The transverse-field Ising model on a polyhedron of 16 triangles and 6 quadrilaterals, at Γ = 4

With Pauli matrices on 16 sites, H = C − Γ Σ Xᵢ and C = Σ J ZᵢZⱼ over 36 bonds:
J = −1 on the path 1–2–…–16, 1–3, 1–4, 1–5, 2–6, 2–8, 3–8, 3–15, 4–7, 4–16, 5–7, 6–8, 7–12, 9–11, 9–12, 9–15, 10–14, 10–15, 11–13, 12–16, 13–16, 14–16
Bound the lowest energy E₀.

Bounds are rounded outwards (lower ones down, upper ones up), and the values g(b) are rounded down before they are summed. Errors come from the printed bounds.

C is least, −36, in 2 configurations, such as all up. So −36 − 16×4 = −100 ≤ E₀ ≤ −64, the energy with every X = 1. Give each site half of its bonds' energy, of size at most ½Σ|J|. Xᵢ anticommutes with that, so E₀ ≥ −8×√(4² + 2²) − 8×√(4² + 2.5²) ≥ −73.514.

No off-diagonal element is positive, so E₀ ≥ min Hψ/ψ over configurations, for any ψ > 0 (Barta). Take ψ = r^(C/2) with r = 0.8714. If flipping site i raises C by 2bᵢ, then Hψ/ψ = Σ g(bᵢ) with g(b) = −b/2 − 4×0.8714ᵇ, which is at least −4.51 at b = 5, −4.307 at 4, −4.147 at 3, −4.038 at 2, −3.986 at 1, −4 at 0, −4.091 at −1, −4.268 at −2, −4.546 at −3, −4.938 at −4, −5.462 at −5. The worst configuration at 9 of the 25 values of C:
C | configurations | down spins of the worst | Hψ/ψ
−36 | 2 | {} | 8g(5) + 8g(4) ≥ −70.536
−28 | 18 | {1} | 6g(5) + 5g(4) + 2g(3) + 2g(2) + g(−4) ≥ −69.903
−26 | 16 | {3} | 4g(5) + 6g(4) + 3g(3) + 2g(2) + g(−5) ≥ −69.861
−14 | 704 | {2,3,5} | 3g(5) + 4g(4) + 2g(3) + 2g(1) + g(0) + 2g(−2) + g(−3) + g(−4) ≥ −69.044
−6 | 4800 | {3,7,9} | g(5) + 2g(4) + 6g(2) + 3g(1) + g(−1) + 3g(−5) ≥ −69.787
2 | 8512 | {4,8,10,12} | g(3) + 6g(2) + 2g(1) + g(0) + 2g(−1) + g(−4) + 3g(−5) ≥ −69.853
4 | 8042 | {4,8,12,15} | 8g(2) + 4g(−1) + 4g(−5) ≥ −70.516
12 | 848 | {2,4,5,8,12,15} | 4g(2) + 2g(−1) + 4g(−2) + 4g(−3) + 2g(−5) ≥ −70.514
20 | 8 | {2,4,5,8,10,12,13,15} | 8g(−2) + 8g(−3) ≥ −70.512
The other 16 values of C give at least −70.209, so Barta's bound is E₀ ≥ −70.536.

The eigenvector certifies −66.99783 ≤ E₀ ≤ −66.99782. It has mean X ≈ 0.93, and weight ≈ 0.0081 on the 2 minima of C. Optimized Barta and Rayleigh bounds, with sizes counted after symmetry, and errors from that upper end relative to the 2.99782 that it gains below −64:
  log ψ ∝ C (1 parameter): −70.519 (117%) and −66.865 (4.4%)
  a weight per bond (4 parameters): −69.857 (95.4%) and −66.867 (4.4%)
  + ZᵢZⱼ at distance 2 (9 parameters, 0.1 s): −68.002 (33%) and −66.986 (0.39%)
  + all ZᵢZⱼ (14 parameters, 0.1 s): −67.601 (20%) and −66.9941 (0.12%)
  + any function of each bᵢ (19 parameters, 0.2 s): −67.237 (8.0%) and −66.9969 (0.031%)
Minimizing ⟨H⟩ subject only to ⟨O†O⟩ ≥ 0 needs no enumeration. It gives −67.238 (8.0%; 44 moments) with O spanned by 1 and single Paulis, −67.238 (8.0%; 122 moments) with bond ZZ too and −67.016 (0.61%; 969 moments, 3 s) with all bond strings.

The two simple lower bounds at other fields, each retuned:
Γ | anticommutation ≥ | r | Barta ≥ | E₀ ≤
0.25 | −36.23 | 0.49 | −36.18 | −36.11
1 | −39.43 | 0.6561 | −38.46 | −37.80
3 | −60.09 | 0.8323 | −57.11 | −53.06
10 | −164.05 | 0.949 | −162.47 | −160.97